From DQG towards DQG+T1+T2, one inequality at a time: cyanogen bromide (BrCN) with C–Br at 3.6 Å, (6e, 6o)

The model geometry is linear, with these bond lengths in Å: C–Br 1.78; C–N 1.16. From there C–Br is set to 3.6 Å, the pieces moving rigidly. H is the Coulomb Hamiltonian of 6 electrons in the 6 natural orbitals of a ¹A₁ CASSCF/def2-SVP solution, with 21 inner orbitals (12 a₁, 1 a₂, 4 b₁, 4 b₂) kept full. This finite model is defined by its integrals in double precision, and its lower bounds say nothing about the continuum.

Orbitals (C2v labels; main atomic weights):
1 (b₁), 2 (b₂): π(C–N); N 2p 52%, C 2p 48%
3 (a₁): σ(C–Br); Br 4p 50%, C 2p 27%
4 (a₁): σ*(C–Br); Br 4p 51%, C 2p 25%
5 (b₁), 6 (b₂): π*(C–N); C 2p 53%, N 2p 47%

The determinant Φ with occupations |222000⟩ lies at −2664.0341 hartree. E is H's lowest singlet eigenvalue, in millihartree (mEh) from there, and −E will be called the correlation energy. Starting from the DQG lower bound, how much does each short violated inequality of type T1 or T2 buy?

Energy bounds are rounded outwards (lower ones down, upper ones up). The gaps and percentages that follow come from the printed numbers.

⟨H⟩ is linear in the one- and two-electron density matrices (the moments), so its minimum under conditions that every state obeys is a lower bound, here certified in interval arithmetic. The minimizing moments are called the optimum. With annihilators a, occupations n = a†a and their total N, ⟨B†B⟩ ≥ 0 for any linear combination B of monomials aa (D), a†a† (Q) or a†a (G). For aaa (T1) or a†aa (T2), the three-electron terms cancel in ⟨B†B + BB†⟩ ≥ 0. The moments are spin-invariant, and obey the sum rules ⟨X(N − 6)⟩ = ⟨XS_z⟩ = 0 for X = 1 or a†a.

Full CI (55 ¹A₁ functions) gives a state Ψ with the leading weights |222000⟩ 0.559, |220200⟩ 0.345, |112011⟩ 0.015, |121110⟩ 0.014, |211101⟩ 0.014, |022020⟩ 0.012 and occupations 1.916, 1.916, 1.229, 0.771, 0.084, 0.084. With such a weight, Φ may lie well above the Hartree–Fock determinant, which would make relative gaps look smaller. Ψ proves E ≤ −251.830 and is numerically exact, so a lower bound's gap to that is its own slack. DQG gives E ≥ −267.40, a gap of 6.2% of the correlation energy, and DQG+T1+T2 gives E ≥ −253.249 (0.56%, in 0.2 s). Each step below finds a few monomials that expose a violation in the last optimum, imposes the condition on all their combinations (a small block of its matrix), and minimizes again. Progress is given as a share of the way from DQG to DQG+T1+T2. Moments are uncertified, and those of the DQG optimum include the occupations 1.874, 1.874, 1.264, 0.793, 0.098, 0.098.

Step 1. The optimum violates T1 on orbitals 1 [π(C–N)], 3 [σ(C–Br)], 4 [σ*(C–Br)] and 5 [π*(C–N)]. Take B₁ = a₄↓a₄↑a₁↑ and B₂ = a₅↓a₄↑a₃↑ (braces are anticommutators).
rounded mean of | Ψ | DQG
{B₁†, B₁} = n₁↑n₄↑n₄↓ + (1−n₁↑)(1−n₄↑)(1−n₄↓) = 1 − n₁↑ − n₄↑ − n₄↓ + n₁↑n₄↑ + n₁↑n₄↓ + n₄↑n₄↓ | 0.379 | 0.372
{B₂†, B₂} = n₃↑n₄↑n₅↓ + (1−n₃↑)(1−n₄↑)(1−n₅↓) | 0.014 | 0.000
{B₁†, B₂} = [n₄↑ + (1−n₄↑)]a†₁↑a†₄↓a₅↓a₃↑ = a†₁↑a†₄↓a₅↓a₃↑ | 0.051 | 0.064
In the last column B₂ has a mean square of about zero, which by Cauchy–Schwarz leaves no room for such a cross term. For B = B₁ − 4B₂, ⟨B†B + BB†⟩ = 0.372 + 16×0.000 − 8×0.064 = −0.140, against 0.195 in Ψ. Then E ≥ −266.39, up by 1.01, and 7.1% of the way.

Step 2. The optimum violates T1 on orbitals 2 [π(C–N)], 3 [σ(C–Br)], 4 [σ*(C–Br)] and 6 [π*(C–N)]. Take B₁ = a₄↓a₄↑a₂↑ and B₂ = a₆↓a₄↑a₃↑.
rounded mean of | Ψ | after step 1
{B₁†, B₁} = n₂↑n₄↑n₄↓ + (1−n₂↑)(1−n₄↑)(1−n₄↓) = 1 − n₂↑ − n₄↑ − n₄↓ + n₂↑n₄↑ + n₂↑n₄↓ + n₄↑n₄↓ | 0.379 | 0.367
{B₂†, B₂} = n₃↑n₄↑n₆↓ + (1−n₃↑)(1−n₄↑)(1−n₆↓) | 0.014 | 0.003
{B₁†, B₂} = [n₄↑ + (1−n₄↑)]a†₂↑a†₄↓a₆↓a₃↑ = a†₂↑a†₄↓a₆↓a₃↑ | 0.051 | 0.068
In the last column the cross term's size exceeds the Cauchy–Schwarz limit √(0.367×0.003) = 0.033. For B = B₁ − 4B₂, ⟨B†B + BB†⟩ = 0.367 + 16×0.003 − 8×0.068 = −0.129, against 0.195 in Ψ. Then E ≥ −265.76, up by 0.63, and 12% of the way.

Step 3. The optimum violates T1 on orbitals 1 [π(C–N)] and 5 [π*(C–N)]. For B = a₅↑a₁↓a₁↑, {B†, B} = n₁↑n₁↓n₅↑ + (1−n₁↑)(1−n₁↓)(1−n₅↑) = 1 − n₁↑ − n₁↓ − n₅↑ + n₁↑n₁↓ + n₁↑n₅↑ + n₁↓n₅↑ has the mean 0.001 in Ψ, but −0.007 in that optimum. Then E ≥ −265.67, up by 0.09, and 12% of the way.

Step 4. The optimum violates T1 on orbitals 2 [π(C–N)] and 6 [π*(C–N)]. For B = a₆↑a₂↓a₂↑, {B†, B} = n₂↑n₂↓n₆↑ + (1−n₂↑)(1−n₂↓)(1−n₆↑) = 1 − n₂↑ − n₂↓ − n₆↑ + n₂↑n₂↓ + n₂↑n₆↑ + n₂↓n₆↑ has the mean 0.001 in Ψ, but −0.005 in that optimum. Then E ≥ −265.61, up by 0.06, and 13% of the way.

Step 5. The optimum violates T2 on orbitals 2 [π(C–N)] and 5, 6 [π*(C–N)]. Take B₁ = a†₅↓a₆↑a₂↓ and B₂ = a†₅↑a₆↑a₂↑.
rounded mean of | Ψ | after step 4
{B₁†, B₁} = n₂↓(1−n₅↓)n₆↑ + (1−n₂↓)n₅↓(1−n₆↑) = n₅↓ − n₂↓n₅↓ + n₂↓n₆↑ − n₅↓n₆↑ | 0.009 | 0.001
{B₂†, B₂} = n₂↑(1−n₅↑)n₆↑ + (1−n₂↑)n₅↑(1−n₆↑) | 0.008 | 0.000
{B₁†, B₂} = −[n₆↑ + (1−n₆↑)]a†₂↓a†₅↑a₅↓a₂↑ = −a†₂↓a†₅↑a₅↓a₂↑ | −0.004 | −0.006
In the last column B₂ has a mean square of about zero, which by Cauchy–Schwarz leaves no room for such a cross term. For B = B₁ + B₂, ⟨B†B + BB†⟩ = 0.001 + 0.000 − 2×0.006 = −0.011, against 0.009 in Ψ. Then E ≥ −265.48, up by 0.13, and 14% of the way.

Step 6. The optimum violates T1 on orbitals 1 [π(C–N)], 3 [σ(C–Br)], 4 [σ*(C–Br)] and 5 [π*(C–N)]. Take B₁ = a₄↑a₁↓a₁↑ and B₂ = a₅↑a₃↓a₁↑.
rounded mean of | Ψ | after step 5
{B₁†, B₁} = n₁↑n₁↓n₄↑ + (1−n₁↑)(1−n₁↓)(1−n₄↑) = 1 − n₁↑ − n₁↓ − n₄↑ + n₁↑n₁↓ + n₁↑n₄↑ + n₁↓n₄↑ | 0.374 | 0.373
{B₂†, B₂} = n₁↑n₃↓n₅↑ + (1−n₁↑)(1−n₃↓)(1−n₅↑) | 0.011 | 0.007
{B₁†, B₂} = [n₁↑ + (1−n₁↑)]a†₁↓a†₄↑a₅↑a₃↓ = a†₁↓a†₄↑a₅↑a₃↓ | 0.051 | 0.068
In the last column the cross term's size exceeds the Cauchy–Schwarz limit √(0.373×0.007) = 0.051. For B = B₁ − 4B₂, ⟨B†B + BB†⟩ = 0.373 + 16×0.007 − 8×0.068 = −0.059, against 0.142 in Ψ. Then E ≥ −265.45, up by 0.03, and 14% of the way.

Step 7. The optimum violates T1 on orbitals 1 [π(C–N)], 4 [σ*(C–Br)] and 5 [π*(C–N)]. For B = a₅↑a₄↑a₁↑, {B†, B} = n₁↑n₄↑n₅↑ + (1−n₁↑)(1−n₄↑)(1−n₅↑) = 1 − n₁↑ − n₄↑ − n₅↑ + n₁↑n₄↑ + n₁↑n₅↑ + n₄↑n₅↑ has the mean 0.002 in Ψ, but −0.009 in that optimum. Then E ≥ −265.32, up by 0.13, and 15% of the way.

Step 8. The optimum violates T1 on orbitals 2 [π(C–N)], 3 [σ(C–Br)], 4 [σ*(C–Br)] and 6 [π*(C–N)]. Take B₁ = a₄↑a₂↓a₂↑ and B₂ = a₆↑a₃↓a₂↑.
rounded mean of | Ψ | after step 7
{B₁†, B₁} = n₂↑n₂↓n₄↑ + (1−n₂↑)(1−n₂↓)(1−n₄↑) = 1 − n₂↑ − n₂↓ − n₄↑ + n₂↑n₂↓ + n₂↑n₄↑ + n₂↓n₄↑ | 0.374 | 0.375
{B₂†, B₂} = n₂↑n₃↓n₆↑ + (1−n₂↑)(1−n₃↓)(1−n₆↑) | 0.011 | 0.008
{B₁†, B₂} = [n₂↑ + (1−n₂↑)]a†₂↓a†₄↑a₆↑a₃↓ = a†₂↓a†₄↑a₆↑a₃↓ | 0.051 | 0.069
In the last column the cross term's size exceeds the Cauchy–Schwarz limit √(0.375×0.008) = 0.055. For B = B₁ − 4B₂, ⟨B†B + BB†⟩ = 0.375 + 16×0.008 − 8×0.069 = −0.049, against 0.142 in Ψ. Then E ≥ −265.21, up by 0.11, and 15% of the way.

Some later steps, taken in the same way:
step | type | the block's lowest eigenvalue | E ≥ | of the way | gap over −E
10 | T2 | −0.0035 | −264.83 | 18% | 5.2%
15 | T1 | −0.0054 | −263.85 | 25% | 4.8%
20 | T1 | −0.0045 | −263.08 | 31% | 4.5%
30 | T1 | −0.0029 | −261.75 | 40% | 3.9%
40 | T1 | −0.0018 | −260.12 | 51% | 3.3%

At step 10, withdrawing the block of step 1, 2, 3, 4, 5, 6, 7 or 8 would cost 0.05, 0.59, 0.16, 0.27, 0.47, 0.06, 0.01 or 0.26 mEh. After step 40, the whole matrices still have an eigenvalue of −0.012 in T1 and −0.018 in T2.